Magnetization steps of spins 1/2 on a polyhedron of 4 triangles and 6 quadrilaterals

All 10 sites have spin s = 1/2. H = Σ J Sᵢ·Sⱼ over 18 bonds:
J = 1 on the path 1–2–…–10, 1–3, 1–8, 2–10, 4–7, 4–8, 4–10, 5–10, 6–9, 8–10
Bound the lowest energy E(S) of each total spin. With M the total Sᶻ, which M are provably the ground state's in H − hM?

Bounds on E(S) are rounded outwards (lower ones down, upper ones up), and the largest ε is rounded up. Gaps, steps and percentages come from the printed numbers.

The polarized state has E(5) = 18×0.25 = 4.5. A magnon Σ uᵢS⁻ᵢ lowers this by ε if εuᵢ = Σⱼ J sⱼ(uᵢ − uⱼ). Here Σⱼ J sⱼ is 1.5 on {1,2,3,5,6,7,9} and 2.5 on {4,8,10}, which leads to ε(ε³ − 5ε² + 7ε − 5/2)(ε³ − (13/2)ε² + 13ε − 65/8)² = 0. The largest ε is the top root of ε³ − (13/2)ε² + 13ε − 65/8, just under 3.3256 (2-fold). Magnons are bosons whose hard cores and SᶻSᶻ repulsion (J > 0) only raise the energy, so E(5 − k) ≥ 4.5 − 3.3256k, and ε is the saturation field.

For S = 2, split H − (9/4)M into solvable pieces, whose minima add up to a lower bound. S(A) sums the spins on the sites A, and a ⊗ b → c gives the sizes of two spins and of their sum. M′ is a piece's own M:
  (8/9) S₁·S₈ − (8/9)M′ is least at 1/2 ⊗ 1/2 → 0: (8/9)×(−3/4) − (8/9)×0 = −2/3; likewise S₂·S₁₀ and S₃·S₄
  (1/18) S₄·S(5,7) − (1/12)M′ is least at 1/2 ⊗ 1 → 1/2: (1/18)×(−1) − (1/12)×(1/2) = −7/72; likewise S₈·S(7,9) and S₁₀·S(5,9)
  (1/2) S₆·S(5,7) − (3/4)M′ is least at 1/2 ⊗ 1 → 1/2: (1/2)×(−1) − (3/4)×(1/2) = −7/8; likewise S₆·S(5,9) and S₆·S(7,9)
  (17/36) S(1,2,3)² − (5/4)M′ is least at spin 1/2: (17/36)×(3/4) − (5/4)×(1/2) = −13/48
  (17/36) S(4,5,10)² − (7/12)M′ is least at spin 1/2: (17/36)×(3/4) − (7/12)×(1/2) = 1/16; likewise S(4,7,8)² and S(8,9,10)²
  (1/18) S(1,4)·S(3,8) − (1/18)M′ is least at 1 ⊗ 1 → 0: (1/18)×(−2) − (1/18)×0 = −1/9; likewise S(1,10)·S(2,8) and S(2,4)·S(3,10)
Bonds in several pieces get their full J: 17/18 + 1/18 = 1 on 1–2, 4–5, 4–8; 8/9 + 2×1/18 = 1 on 1–8; 2×1/2 = 1 on 5–6 (and bonds equivalent by symmetry). The pieces' fields total 5/4 + 8/9 + 2×1/18 = 9/4 on 1, 2, 3; 8/9 + 2×7/12 + 1/12 + 2×1/18 = 9/4 on 4, 8, 10; 2×3/4 + 7/12 + 2×1/12 = 9/4 on 5, 7, 9; 3×3/4 = 9/4 on 6. Subtract the squares' s(s+1) terms, 17/4. The sum is −3×2/3 − 3×7/72 − 3×7/8 − 13/48 + 3×1/16 − 3×1/9 − 17/4 = −115/12, so at M = S, E(S) ≥ −115/12 + (9/4)S.

A moment bound minimizes ⟨H⟩ requiring only ⟨O†O⟩ ≥ 0 for spin polynomials O of a given degree (at degree 3, scalars and vectors on connected sites), and that S² acts as S(S+1) in the moments used. From degree 2 it also uses two facts about a sector's lowest state: ⟨[H, Sᵢ·Sⱼ×Sₖ]⟩ = 0, and ⟨[O, [H, O]]⟩ ≥ 0 for O = Σ c Sᵢ·Sⱼ. At S = 2 the sizes are 12 (<0.1 s), 132 (0.1 s) and 496 (0.7 s) moments. Certified bounds on E(S), with the pieces retuned for each S:
S | multiplets | magnons ≥ | pieces ≥ | degree 1 ≥ | degree 2 ≥ | degree 3 ≥ | trial ≤
4 | 9 | 1.174 | 0.812 | −3.102 | 1.151 | 1.174 | 1.175
3 | 35 | −2.152 | −2.400 | −5.362 | −1.517 | −1.385 | −1.351
2 | 75 | −5.477 | −5.084 | −7.045 | −3.554 | −3.364 | −3.274
1 | 90 | −8.803 | −6.500 | −8.125 | −4.889 | −4.802 | −4.795
0 | 42 | −12.128 | −6.500 | −8.191 | −4.988 | −4.849 | −4.832

Relative to the spectrum's width, about 4.5 + 4.832 = 9.332, the worst gaps to the trial energies are 78% for magnons (at S = 0), 19% for pieces (at S = 2), 46% for degree 1 (at S = 4), 3.0% for degree 2 (at S = 2) and 0.96% for degree 3 (at S = 2).

M = S is lowest wherever its trial energy − hS is below the lower bound − hS′ of every other spin S′. That proves these steps below saturation:
  M = 0 between h = 0 and −4.802 + 4.832 = 0.03
  M = 1 between h = −4.795 + 4.849 = 0.054 and −3.364 + 4.795 = 1.431
  M = 2 between h = −3.274 + 4.802 = 1.528 and −1.385 + 3.274 = 1.889
  M = 3 between h = −1.351 + 3.364 = 2.013 and 1.174 + 1.351 = 2.525
  M = 4 between h = 1.175 + 1.385 = 2.56 and 4.5 − 1.175 = 3.325
The widest of these, at 1/5 of the full M, spans 41% of the saturation field.